Ground-state positivity for the cluster model in a field on a pentagon

Each site has a spin ½ with Pauli matrices X, Y, Z, and a string is a product of these. Without a trial state, bound ⟨O⟩ from below in every ground state, for
  (a) H = −3X₁Z₂Z₅ − 3Z₁X₂Z₃ − 3Z₂X₃Z₄ − 3Z₃X₄Z₅ − 3Z₁Z₄X₅ − X₁ − X₂ − X₃ − X₄ − X₅
    O = Z₂X₃Z₄
  (b) H = −4X₁Z₂Z₅ − 4Z₁X₂Z₃ − 4Z₂X₃Z₄ − 4Z₃X₄Z₅ − 4Z₁Z₄X₅ − X₁ − X₂ − X₃ − X₄ − X₅
    O = X₁Z₂Z₅

Lower bounds are rounded down. Percentages come from the rounded numbers as printed.

(a) No operator A can lower a ground state's energy E₀, so ⟨A†[H, A]⟩ = ⟨A†(H − E₀)A⟩ ≥ 0. Write Re for the Hermitian part. Squares have nonnegative means in any state. Take
  A₁ = 5Z₃ − 4iZ₂Y₃Z₄
    [H, A₁] = 30iZ₂Y₃Z₄ − 24Z₃ + 8Y₂Y₃Z₄ + 10iY₃ − 8Z₂Z₃Z₄ + 8Z₂Y₃Y₄
    Re(A₁†[H, A₁]) = −240 + 246Z₂X₃Z₄ + 32X₂ + 82X₃ − 80Z₂Z₄ + 32X₄
  A₂ = X₂ − 3X₃ + X₄ + 2Z₂Z₄
    A₂² = 15 − 6X₂X₃ + 2X₂X₄ − 6X₃X₄ − 12Z₂X₃Z₄
  A₃ = 7 − 7Z₂X₃Z₄ − 3X₃ + 2iY₂X₃Z₄ + 2Z₂Z₄ + 2iZ₂X₃Y₄
    A₃†A₃ = 119 − 110Z₂X₃Z₄ − 70X₃ + 70Z₂Z₄ − 28X₂ − 28X₄ + 8X₂X₃ + 8X₂X₄ + 8X₃X₄
Let W = 7Re(A₁†[H, A₁]) + 10A₂² + 8A₃†A₃, and compare it with O term by term:
operator | coefficient in W | in 722·O
Z₂X₃Z₄ | 7·246 + 10·(−12) + 8·(−110) = 722 | 722
X₂ | 7·32 + 8·(−28) = 0 | 0
X₃ | 7·82 + 8·(−70) = 14 | 0
Z₂Z₄ | 7·(−80) + 8·70 = 0 | 0
X₄ | 7·32 + 8·(−28) = 0 | 0
X₂X₃ | 10·(−6) + 8·8 = 4 | 0
X₂X₄ | 10·2 + 8·8 = 84 | 0
X₃X₄ | 10·(−6) + 8·8 = 4 | 0
1 | 7·(−240) + 10·15 + 8·119 = −578 | 0
So 722·O = W + 578 − 14X₃ − 4X₂X₃ − 84X₂X₄ − 4X₃X₄. As ⟨W⟩ ≥ 0 and no string's mean exceeds 1 in size, ⟨O⟩ ≥ (578 − 14 − 4 − 84 − 4)/722 = 236/361 ≥ 0.6537.

Numerically (uncertified) the mean is 0.972, of which the bound proves 67%.

(b) Take
  A₁ = 9Z₁ − 8iY₁Z₂Z₅
    [H, A₁] = 72iY₁Z₂Z₅ − 64Z₁ + 18iY₁ − 16Z₁Z₂Z₅ + 16Y₁Y₂Z₅ + 16Y₁Z₂Y₅
    Re(A₁†[H, A₁]) = −1152 + 1160X₁Z₂Z₅ + 290X₁ − 288Z₂Z₅ + 128X₂ + 128X₅
  A₂ = 1 − X₁Z₂Z₅ − X₁ + Z₂Z₅
    A₂² = 4 − 4X₁Z₂Z₅ − 4X₁ + 4Z₂Z₅
  A₃ = 3 − 4X₁Z₂Z₅ + iX₁Y₂Z₅ + iX₁Z₂Y₅
    A₃†A₃ = 27 − 24X₁Z₂Z₅ − 8X₂ − 8X₅ + 2X₂X₅
Let W = Re(A₁†[H, A₁]) + 72A₂² + 16A₃†A₃:
operator | in W | in 488·O
X₁Z₂Z₅ | 1160 + 72·(−4) + 16·(−24) = 488 | 488
X₁ | 290 + 72·(−4) = 2 | 0
Z₂Z₅ | −288 + 72·4 = 0 | 0
X₂ | 128 + 16·(−8) = 0 | 0
X₅ | 128 + 16·(−8) = 0 | 0
X₂X₅ | 16·2 = 32 | 0
1 | −1152 + 72·4 + 16·27 = −432 | 0
So 488·O = W + 432 − 2X₁ − 32X₂X₅. Thus ⟨O⟩ ≥ (432 − 2 − 32)/488 = 199/244 ≥ 0.8155.

Numerically the mean is 0.984, of which the bound proves 83%.